Random springs in a harmonic Kekulé honeycomb lattice: the zero-point energy

Atoms of mass 1 on the infinite Kekulé honeycomb lattice (disjoint hexagons, joined by link bonds) have one displacement x each. A site has 2 hexagon bonds and 1 link bond. A bond costs ½K(x_i − x_j)², with K = 2 (hexagon) and 1 (link). Independently, with probability 1/2, each hexagon bond has its stiffness multiplied by 1/4.
Bound the quantum ground-state energy per atom, e, with ħ = 1.

Bounds and ranges, including those in percent, are rounded outwards (lower ends down, upper ends up). Gaps and other percentages come from the printed bounds.

Let ξ = 1 or 1/4 be the factor on a hexagon bond's stiffness, so that ξ_k = ⟨ξᵏ⟩ = 5/8, 17/32, 65/128, 257/512. With D the force-constant matrix in mass-weighted coordinates, e = ½ tr √D per atom. This is 1.05002 to 1.05007 if every ξ = 1, and 0.66268 to 0.66272 if every ξ = 1/4. It is jointly concave in the ξ's and, as a trace norm, jointly convex in their square roots. By Jensen's inequality, the uniform crystal with ξ = 5/8 gives e ≤ 0.8829, and that with ξ = 9/16 = ⟨√ξ⟩² gives e ≥ 0.8510. Raising one ξ lowers D^(−1/2), and with it the slope of e in any other, so e is also concave in the probability. Two pure domains thus give e ≥ 1/2 × 1.05002 + 1/2 × 0.66268 ≥ 0.8563.

At most μ₀ = 1 mode per atom can have ω > 0. The moments μ_k = tr Dᵏ per atom are sums over closed walks on the springs. Staying on one has the weight K(1/m_i + 1/m_j), and stepping to another at the same atom ±K/m. Using one hexagon bond j times brings a factor ξ_j:
μ₁ = 1 + 4ξ₁ = 7/2
μ₂ = 2 + 8ξ₁ + 16ξ₂ + 8ξ₁² = 149/8
μ₃ = 4 + 24ξ₁ + 48ξ₂ + 24ξ₁² + 64ξ₃ + 96ξ₁ξ₂ = 473/4
μ₄ = 8 + 64ξ₁ + 160ξ₂ + 112ξ₁² + 256ξ₃ + 384ξ₁ξ₂ + 256ξ₄ + 512ξ₁ξ₃ + 288ξ₂² + 64ξ₁²ξ₂ = 13117/16

Now 2e sums ω over the modes, and μ_k sums ω²ᵏ. By Hölder's inequality, e ≤ ½√(μ₀μ₁) ≤ 0.9355 and e ≥ ½√(μ₁³/μ₂) ≥ 0.7586. Polynomials that are nonnegative for ω ≥ 0 and have no odd power beyond ω, summed over the modes, do better:
(ω − 1.5)²(ω − 2.5)²(ω² + 8ω + 19.75) = ω⁶ − 20.75ω⁴ + 238.1875ω² − 480ω + 277.734375 ≥ 0, so 960e ≤ 277.734375μ₀ + 238.1875μ₁ − 20.75μ₂ + μ₃, or e ≤ 0.8784.
ω(ω − 2)²(ω − 2.5)²(404ω³ + 3636ω² + 11821ω + 14580) = 404ω⁸ − 8682ω⁶ + 72845.25ω⁴ − 360575ω² + 364500ω ≥ 0, so 729000e ≥ 360575μ₁ − 72845.25μ₂ + 8682μ₃ − 404μ₄, or e ≥ 0.8240.

Such polynomials with n double roots need the moments up to μ_2n, and the best roots are Gauss nodes. The moments are exact, from an expansion in the fluctuations of ξ with the listed number of terms.
n | μ_2n/μ_(2n−1) | terms | e ≥ | e ≤ | gap/upper bound | seconds from n − 1 to n
2 | 6.93 | 37 | 0.832 | 0.876 | 5.0% | 0.001
3 | 7.56 | 150 | 0.8504 | 0.8681 | 2.0% | 0.002
4 | 7.90 | 569 | 0.8566 | 0.8655 | 1.0% | 0.003
5 | 8.13 | 2084 | 0.8593 | 0.8646 | 0.61% | 0.005
6 | 8.30 | 7400 | 0.8608 | 0.8640 | 0.37% | 0.01
8 | 8.51 | 90422 | 0.86209 | 0.86359 | 0.17% | 0.2
10 | 8.66 | 1064372 | 0.86260 | 0.86343 | 0.096% | 4
11 | 8.71 | 3626533 | 0.86274 | 0.86338 | 0.074% | 21
In all, 0.86274 ≤ e ≤ 0.86338.

The random mixture lies 0.74% to 0.83% above two pure domains. At other probabilities, with n = 10:
probability | μ₁ | μ₂ | e ≥ | e ≤ | excess over domains
0.1 | 4.7 | 30.745 | 1.01344 | 1.01407 | 0.20% to 0.28%
0.25 | 4.25 | 26.03125 | 0.95799 | 0.95869 | 0.49% to 0.58%
0.75 | 2.75 | 11.78125 | 0.76381 | 0.76474 | 0.5% to 0.7%
0.9 | 2.3 | 7.945 | 0.70307 | 0.70401 | 0.2% to 0.4%